Raising a 2-RDM bound without knowing the answer: 9 electrons in 8 orbitals of the radical C[CH]C#N

The radical C₃H₄N (SMILES C[CH]C#N, with its heavy atoms numbered from the left). Its heavy atoms lie in the xy plane. Bond lengths in Å: C2–C3 1.36; C3–N 1.16. We keep 9 electrons in 8 localized ROHF/cc-pVDZ orbitals of the doublet, and freeze the other 20. Filled in the mean field: 1 = σ(C2–C3), 2 = sp(N), 3 = πz(C3–N), 4 = π(C3–N). Half filled: 5 = pz(C2) − pz(N). Empty: 6 = π*(C3–N), 7 = πz*(C3–N), 8 = σ*(C2–C3).

H = Σ h_pq E_pq + ½ Σ (pq|rs)(E_pq E_rs − δ_qr E_ps), where E_pq = a_p†a_q + b_p†b_q, and a and b annihilate up and down electrons. Our bounds are for this finite model, defined by these rounded integrals, with h_pq = h_qp, (pq|rs) = (qp|rs) = (rs|pq) and all others zero. Repulsion integrals under 12 were replaced by their mean field. All energies are in millihartree.
h11 = −4133, h22 = −3907, h33 = −3841, h44 = −3870, h55 = −2862, h66 = −3602, h77 = −3459, h88 = −2841, h12 = 24, h14 = 2, h18 = 298, h28 = 55, h35 = 220, h37 = 9, h46 = 110, h57 = −371, h68 = −3
(11|11) = 756, (11|22) = 246, (11|33) = 400, (11|44) = 379, (11|55) = 460, (11|66) = 437, (11|77) = 452, (11|88) = 696, (22|22) = 764, (22|33) = 454, (22|44) = 481, (22|55) = 243, (22|66) = 498, (22|77) = 457, (22|88) = 244, (33|33) = 498, (33|44) = 471, (33|55) = 308, (33|66) = 479, (33|77) = 493, (33|88) = 392, (44|44) = 528, (44|55) = 284, (44|66) = 529, (44|77) = 467, (44|88) = 373, (55|55) = 460, (55|66) = 307, (55|77) = 344, (55|88) = 475, (66|66) = 562, (66|77) = 496, (66|88) = 429, (77|77) = 520, (77|88) = 451, (88|88) = 701
(13|13) = 27, (14|14) = 18, (15|15) = 40, (16|16) = 31, (17|17) = 27, (18|18) = 150, (23|23) = 35, (24|24) = 40, (25|25) = 12, (26|26) = 57, (27|27) = 49, (34|34) = 20, (35|35) = 57, (36|36) = 14, (37|37) = 125, (38|38) = 14, (46|46) = 151, (47|47) = 14, (48|48) = 12, (57|57) = 67, (58|58) = 27, (67|67) = 20, (68|68) = 27, (78|78) = 31
(11|18) = −16, (11|35) = 71, (11|37) = 107, (11|46) = 121, (11|57) = −35, (22|18) = −39, (22|28) = −29, (22|35) = −114, (22|37) = −133, (22|46) = −167, (22|57) = 117, (33|18) = −69, (33|35) = −59, (33|46) = −17, (33|57) = 69, (44|18) = −75, (44|28) = −13, (44|35) = −63, (44|46) = −35, (44|57) = 71, (55|18) = 72, (55|35) = 56, (55|46) = 30, (55|57) = −68, (66|18) = −90, (66|28) = −13, (66|35) = −52, (66|46) = −16, (66|57) = 68, (77|18) = −72, (77|35) = −39, (77|37) = 17, (77|57) = 55, (88|35) = 69, (88|37) = 98, (88|46) = 115, (88|57) = −53
(13|15) = 26, (13|17) = 21, (13|38) = −12, (13|78) = −27, (14|16) = 23, (14|48) = −13, (14|68) = −20, (15|58) = 26, (15|78) = −24, (16|48) = −18, (16|68) = −27, (17|38) = −18, (17|78) = −23, (18|35) = 28, (18|37) = −48, (18|46) = −35, (18|57) = −53, (23|25) = −20, (23|27) = −38, (24|26) = −44, (25|27) = 24, (34|67) = 18, (35|37) = 48, (35|46) = 54, (35|57) = −53, (36|47) = 14, (37|46) = 108, (37|57) = −30, (38|78) = 14, (46|57) = −42, (48|68) = 17

We want a good lower bound on the energy E of the lowest doublet, and will compare with a trial state only at the end. The variational 2-RDM (two-electron reduced density matrix) lower bound, or bootstrap, is a semidefinite program. Its unknowns are the one- and two-body moments (expectation values), and it minimizes ⟨H⟩ under conditions that the true state meets. The moments that it finds, the minimizer, need not be those of any state. They can be taken real, and averaged over spin rotations and the changes of orbitals' signs that leave H unchanged. For an open shell, averaging over rotations makes the program smaller but the bound weaker. We start with the sum rules ⟨N⟩ = 9, ⟨E_pq N⟩ = 9⟨E_pq⟩ and ⟨S²⟩ = ¾, and with ⟨O†O⟩ ≥ 0 for every O that removes two electrons (the P condition), adds two (Q) or moves one (G). At each step we try further conditions, going on to larger ones, up to a limit, if none gains much. We shortlist them by their results, and from that list keep the cheapest that gains at least half as much as the best.

For orbital 1, say, α1 = a1†a1, β1 = b1†b1, α1′ = 1 − α1, n1 = E11, m1 = 2 − n1, q1 = n1 − 1, S1 is its spin, and z1, s1 and d1 project on zero, single and double occupation. Numbers are computed in floating point unless they are called proved. Proved bounds are rounded outwards. Unproved energies and gains can be off by 1 in their last digit, as we round them so that they add up. Working uses the printed numbers, an expectation value given without working uses the unrounded moments, and a 0 may be a small number rounded.

Step 1. P, Q and G give −20012.181. We show a few of the moments, rounded, in units of 10⁻⁴.
moment | meaning | minimizer
m3 | holes in πz(C3–N) | 831
m4 | holes in π(C3–N) | 715
n7 | electrons in πz*(C3–N) | 709
m3n7 | holes in πz(C3–N) times electrons in πz*(C3–N) | 1131
m4n6 | holes in π(C3–N) times electrons in π*(C3–N) | 1086
n6n7 | electrons in π*(C3–N) times electrons in πz*(C3–N) | 491
S5·S7 | spin correlation of orbital 5 and πz*(C3–N) | −267
S4·S6 | spin correlation of π(C3–N) and π*(C3–N) | −153
S4·S5 | spin correlation of π(C3–N) and orbital 5 | 126
E73E64 | electrons from πz(C3–N) to πz*(C3–N) and from π(C3–N) to π*(C3–N) | −2707
E64² | a pair from π(C3–N) to π*(C3–N) | −2648
E73² | a pair from πz(C3–N) to πz*(C3–N) | −2284

Erdahl's T1 condition is ⟨O†O + OO†⟩ ≥ 0 for any sum O of products of three annihilators. The three-body terms cancel. T2 is like T1, but for products of a creator followed by two annihilators. The negative eigenvalues of the whole T1 matrix, over spin orbitals, add up to −3860 in those units, with most weight on products of the orbitals 357 (14%), 456 (8%), 347 (6%) and 457 (6%). Those of T2 add up to −16870, led by 7†57 (5%), 7†37 (4%), 6†37 (3%) and 7†47 (2%).

To find the numbered tests, we scan thousands of simple inequalities at the minimizer, and pick a few that it breaks, favouring short ones with a large estimated gain.

(1) The spin of orbital 5 can couple to πz*(C3–N) only while that holds one electron, and S5·S7 is −¾ in a singlet and ¼ in a triplet. So S5·S7 ≥ −¾ s7.
⟨¾ s7 + S5·S7⟩ = ¾(172) + (−267) = −138, which is impossible.

(2) Let T = S4 + S6, the spin of π(C3–N) and π*(C3–N), and R = S − T. They must couple to spin ½, so T·S = ½(S² + T² − R²) is 0 if T² = 0, and otherwise has these ranges: T² = ¾, −¼ to ¾; T² = 2, −½ to 1. So T² − T·S ≥ 0.
⟨T·R⟩ = ⟨S1·S4 + S2·S4 + S3·S4 + S4·S5 + S4·S7 + S4·S8 + S1·S6 + S2·S6 + S3·S6 + S5·S6 + S6·S7 + S6·S8⟩ = −2 + 4 + (−62) + 126 + 75 + (−22) + (−4) + 5 + 73 + 103 + (−40) + 8 = 264
With T·S = T² + T·R, ⟨T² − T·S⟩ = ⟨−T·R⟩ = −264, which is impossible.

(3) An odd number of electrons in πz(C3–N), orbital 5 and πz*(C3–N) leaves a net spin. With Y = m3 − q5 − n7 and T = S3 + S5 + S7, Y + 2Tz is odd, so its square is at least 1, and averaging over rotations gives 3Y² + 4T² ≥ 3.
⟨Y²⟩ = ⟨1 + m3 + n7 + 2 z3 − s5 + 2 d7 − 2 m3q5 − 2 m3n7 + 2 q5n7⟩ = 10000 + 831 + 709 + 2(204) − 9688 + 2(268) − 2(184) − 2(1131) + 2(−39) = 88
⟨T²⟩ = ⟨¾ s3 + ¾ s5 + ¾ s7 + 2 S3·S5 + 2 S3·S7 + 2 S5·S7⟩ = ¾(424) + ¾(9688) + ¾(172) + 2(−102) + 2(−64) + 2(−267) = 6847
⟨3Y² + 4T² − 3⟩ = 3(88) + 4(6847) − 30000 = −2348, which is impossible.

Braces limit O to some orbitals. Three sets in braces give the orbitals for each of O's three factors. Doublet or quartet limits O to that spin. We can ask that a few orbitals have a positive reduced density matrix, with only the electron numbers and spins that the other orbitals can complete. Its higher moments are new unknowns, shared with any other condition on those orbitals.
A condition's cost is its number of Lagrange multipliers: one for an equation or inequality, and r(r + 1)/2 for each spin block with r rows, which makes 6304 for P, Q and G. Its least eigenvalue is that of its matrix at the current minimizer, in the moments' units, with a row for each distinct product of operators. Its gain is the rise in the bound when we add it and solve again. A density matrix has a row for each allowed state. Higher moments are chosen to make the least eigenvalue as large as possible, even where kept conditions share them.
To search for good orbitals for a type of condition, we estimate the gains of many choices, solve with up to three of the most promising, and list the best. Other candidates may just take the orbitals of a numbered test. In all we solve with 14 conditions, and list 10.
condition | cost | least eigenvalue | gain
(1) alone | 1 | – | 0.203
(2) alone | 1 | – | 1.198
density matrix of {5,7} | 15 | −25 | 0.291
(3) for every choice of orbitals | 56 | – | 1.483
density matrix of {3,5,7} | 105 | −12 | 2.381
T1 on {3,5,6,7} | 220 | −98 | 1.779
quartet T2 on {3,5,7,8} | 300 | −178 | 1.912
density matrices of {1,5,8}, {3,5,7} and {4,5,6} | 315 | −13 | 4.266
T2 on {3,5,7} | 423 | −176 | 1.746
T1 on {3,4,7}{3,5,6}{4,5,6,7} | 721 | −162 | 3.341
We keep the density matrix of {3,5,7}, and the bound rises to −20009.800.

Step 2. From here on we mostly pick moments that have changed a lot, or that a test below depends on.
moment | meaning | last minimizer | minimizer
n6 | electrons in π*(C3–N) | 681 | 662
S1·S3 | spin correlation of σ(C2–C3) and πz(C3–N) | −27 | −37
S5·S6 | spin correlation of orbital 5 and π*(C3–N) | 103 | −18
S5·S7 | spin correlation of orbital 5 and πz*(C3–N) | −267 | −159
E53E64 | electrons from πz(C3–N) to orbital 5 and from π(C3–N) to π*(C3–N) | −849 | −979

The negative eigenvalues of T1 add up to −2896, led by 346 (7%), 178 (6%), 456 (6%) and 168 (5%). Those of T2 add up to −13805, led by 6†46 (3%), 7†46 (3%), 4†18 (2%) and 1†34 (2%).

(4) W = S4·S6 − S3·S6 vanishes unless π*(C3–N) has an unpaired electron. If only orbital 4 has one too, W ≥ −¾, and if only 3 has, W ≥ −¼. If both have, W is 0 in the quartet and ±½√3 in the doublets. So, rounding down, W ≥ −⅞ s6.
⟨⅞ s6 + S4·S6 − S3·S6⟩ = ⅞(199) + (−163) − 85 ≈ −74, which is impossible.

(5) The spin of σ(C2–C3) can't pair fully with πz(C3–N) and σ*(C2–C3) at once. They have spin j ≤ 1, and its product with a spin ½ is at least −(j + 1)/2. So S1·(S3 + S8) ≥ −s1.
⟨s1 + S1·S3 + S1·S8⟩ = 40 + (−37) + (−29) = −26, which is impossible.

We solve with 14 conditions, and list 10.
condition | cost | least eigenvalue | gain
(4) alone | 1 | – | 0.295
(5) alone | 1 | – | 0.085
quartet T2 on {1,5,8} | 45 | −20 | 0.670
density matrix of {1,5,8} | 105 | −3.8 | 1.559
density matrix of {1,3,8} | 105 | −2.4 | 0.379
density matrices of {1,5,8} and {4,6,7} | 210 | −5.2 | 2.270
density matrices of {1,5,8}, {3,5,7} and {4,5,6} | 315 | −7.1 | 1.885
(4) for every choice of orbitals | 336 | – | 0.360
T2 on {1,5,8} | 423 | −51 | 1.355
T1 on {1,3,5,7,8} | 875 | −45 | 3.244
We keep the density matrices of {1,5,8} and {4,6,7}, and the bound rises to −20007.530.

Step 3.
moment | meaning | last minimizer | minimizer
d8 | σ*(C2–C3) doubly occupied | 70 | 60
S4·S7 | spin correlation of π(C3–N) and πz*(C3–N) | 72 | 50
S5·S6 | spin correlation of orbital 5 and π*(C3–N) | −18 | 4
E73² | a pair from πz(C3–N) to πz*(C3–N) | −2038 | −2122
E87² | a pair from πz*(C3–N) to σ*(C2–C3) | 82 | 124

The negative eigenvalues of T1 add up to −2311, led by 456 (7%), 168 (7%), 167 (5%) and 457 (5%). Those of T2 add up to −11565, led by 3†16 (2%), 3†17 (2%), 1†34 (2%) and 6†46 (2%).

(6) This tests the amplitude for moving a pair from πz*(C3–N) to σ*(C2–C3) with the T1 operators u = a1a8b8 and v = a1a7b7, writing (u,v) for ⟨u†v + vu†⟩.
(u,u) = ⟨α1α8β8 + α1′α8′β8′⟩ = ⟨½ m1 + d8 − ½ m1n8⟩ = ½(188) + 60 − ½(300) = 4
(v,v) = ⟨α1α7β7 + α1′α7′β7′⟩ = ⟨½ m1 + d7 − ½ m1n7⟩ = ½(188) + 157 − ½(196) = 153
(u,v) = ⟨a8†b8†b7a7⟩ = ⟨½ E87²⟩ = ½(124) = 62
For O = 4u − v, (O,O) = 16(4) + 153 − 8(62) = −279, which is impossible.

We solve with 12 conditions, and list 8.
condition | cost | least eigenvalue | gain
(6) alone | 1 | – | 0.183
T1 on {1,4}{7,8}{6,7,8} | 157 | −41 | 0.658
density matrices of {1,3,8}, {1,7,8} and {4,5,6} | 315 | −8.3 | 0.768
(6) for every choice of orbitals | 336 | – | 0.393
T2 on {4,5,6} | 423 | −83 | 0.313
T1 on {1,3,5,7,8} | 875 | −42 | 1.756
T1 on {1,4,6,7,8} | 875 | −48 | 1.894
density matrix of {1,3,7,8} | 944 | −1.0 | 2.239
We keep T1 on {1,4,6,7,8}, and the bound rises to −20005.636.

Step 4.
moment | meaning | last minimizer | minimizer
m1q5 | holes in σ(C2–C3) times excess electrons in orbital 5 | 23 | 49
S1·S3 | spin correlation of σ(C2–C3) and πz(C3–N) | −54 | −26
S5·S6 | spin correlation of orbital 5 and π*(C3–N) | 4 | −24
E53 | an electron from πz(C3–N) to orbital 5 | 1060 | 1035
E34E76 | electrons from π(C3–N) to πz(C3–N) and from π*(C3–N) to πz*(C3–N) | −88 | −133

The negative eigenvalues of T1 add up to −1888, led by 456 (9%), 457 (6%), 367 (5%) and 357 (5%). Those of T2 add up to −9192, led by 6†46 (2%), 4†46 (2%), 4†45 (2%) and 3†45 (2%).

(7) This tests the amplitude for moving two electrons from πz(C3–N) and πz*(C3–N) to σ(C2–C3) and σ*(C2–C3) with the T1 operators u = a1a5a8, v = a3a5a7 and w = a4a5a6.
(u,u) = ⟨α1α5α8 + α1′α5′α8′⟩ = ⟨¼ m1 + ¼ n8 − ¼ m1q5 − ¼ m1n8 + ¼ q5n8 + ⅓ S1·S5 + ⅓ S1·S8 + ⅓ S5·S8⟩ = 0
(v,v) = ⟨α3α5α7 + α3′α5′α7′⟩ = ⟨¼ m3 + ¼ n7 − ¼ m3q5 − ¼ m3n7 + ¼ q5n7 + ⅓ S3·S5 + ⅓ S3·S7 + ⅓ S5·S7⟩ = 0
(w,w) = ⟨α4α5α6 + α4′α5′α6′⟩ = ⟨¼ m4 + ¼ n6 − ¼ m4q5 − ¼ m4n6 + ¼ q5n6 + ⅓ S4·S5 + ⅓ S4·S6 + ⅓ S5·S6⟩ = 57
(u,v) = ⟨a1†a8†a7a3⟩ = ⟨⅙ E13E87 − ⅙ E83E17⟩ = 13
(u,w) = ⟨a1†a8†a6a4⟩ = ⟨⅙ E14E86 − ⅙ E84E16⟩ = 8
(v,w) = ⟨a3†a7†a6a4⟩ = ⟨⅙ E34E76 − ⅙ E74E36⟩ = −19
For O = 2u − 2v − w, (O,O) = 4(0) + 4(0) + 57 − 8(13) − 4(8) + 4(−19) = −155, which is impossible.

We solve with 12 conditions, and list 8.
condition | cost | least eigenvalue | gain
(7) alone | 1 | – | 0.416
T1 on {5}{1,3,4}{6,7,8} | 216 | −66 | 0.624
quartet T2 on {1,3,7,8} | 300 | −17 | 0.720
density matrices of {3,4,5}, {3,4,6}, {3,6,8} and {4,5,6} | 420 | −7.9 | 0.594
T2 on {4,5,6} | 423 | −77 | 0.141
T1 on {4,6,7}{3,4,6,7}{3,5,6,7} | 685 | −100 | 0.996
T1 on {1,3,5,7,8} | 875 | −32 | 1.321
density matrix of {1,3,7,8} | 944 | −0.77 | 1.633
We keep T1 on {4,6,7}{3,4,6,7}{3,5,6,7}, and the bound rises to −20004.640.

Step 5.
moment | meaning | last minimizer | minimizer
S2·S3 | spin correlation of sp(N) and πz(C3–N) | 5 | 14
S2·S5 | spin correlation of sp(N) and orbital 5 | 0 | 15
S4·S5 | spin correlation of π(C3–N) and orbital 5 | 119 | 13
S5·S6 | spin correlation of orbital 5 and π*(C3–N) | −24 | 13
E63E74 | electrons from πz(C3–N) to π*(C3–N) and from π(C3–N) to πz*(C3–N) | 49 | 245

The negative eigenvalues of T2 add up to −5412, led by 6†46 (3%), 8†18 (2%), 3†17 (2%) and 4†46 (2%).

(8) While sp(N) holds one electron, the other orbitals have spin 0 or 1, to make ½ in all. Then S2·S = ½(S² + S2² − (S − S2)²) is ¾ or −¼. So S2·S ≤ ¾ s2.
⟨S2·S⟩ = ⟨¾ s2 + S1·S2 + S2·S3 + S2·S4 + S2·S5 + S2·S6 + S2·S7 + S2·S8⟩ = ¾(7) + (−3) + 14 + 2 + 15 + 8 + 5 + (−3) ≈ 43
⟨¾ s2 − S2·S⟩ = ¾(7) − 43 ≈ −38, which is impossible.

We solve with 7 conditions, and list 5.
condition | cost | least eigenvalue | gain
(8) alone | 1 | – | 0.198
(8) for every choice of orbitals | 8 | – | 0.198
density matrix of {1,3,7,8} | 944 | −0.86 | 1.517
quartet T2 on {1,3,5,7,8} | 1275 | −22 | 1.004
density matrices of {1,3,7,8} and {2,3,5,8} | 1888 | −0.86 | 1.736
We keep the density matrix of {1,3,7,8}, and the bound rises to −20003.123.

We stop here, at our limit of five steps.

How much is still missing? The bound has risen by 9.058, while the sum of T2's negative eigenvalues, in units of 10⁻³, has gone from −1687 to −416. But that sum can't see what T2 itself misses, so a small one doesn't mean a small gap. To know, we need an upper bound.
A configuration lists the number of electrons in each orbital. The upper bound comes from a trial state, here the lowest doublet eigenvector, at −19993.035. Its main configurations, with their weights rounded down, are 22221000 91.6%, 22121010 1.6%, 22111110 1.4%, 22201200 1.4%, 22021020 0.95%, 22122000 0.51%. So the gap was 19.146 and is now 10.088, with 47% of it closed.

T2′ extends T2 by letting each of its two squares add its own single annihilators, on any of the same orbitals, to O.
These five additions cost 2819. Leaving out each addition in turn would lose 1.054, 0.586, 1.452, 0.880 and 1.517. For comparison, P, Q and G would leave 8.242 with all of T1 at a cost of 15792, or 1.381 with all of T2′ at a cost of 164856.

For the member of the multiplet with Sz = S, which S₊ annihilates, instead of the average over rotations, P, Q and G alone would cost 18200 and leave an energy gap of 10.685.

For the conditions that we kept, the Lagrange multipliers write H as a constant plus terms with nonnegative expectation values (a sum-of-squares certificate, too long to print). Rounding them and the trial state, checking in exact arithmetic and rounding the result outwards proves −20003.124 ≤ E ≤ −19993.035.
Evaluating the certificate in the trial state shows where the remaining gap is, rounded so as to add up: 0.366 in P, 0.999 in Q, 5.537 in G, 0.665 in the density matrix of {3,5,7}, 0.353 in the density matrices of {1,5,8} and {4,6,7}, 0.756 in T1 on {1,4,6,7,8}, 0.884 in T1 on {4,6,7}{3,4,6,7}{3,5,6,7} and 0.528 in the density matrix of {1,3,7,8}.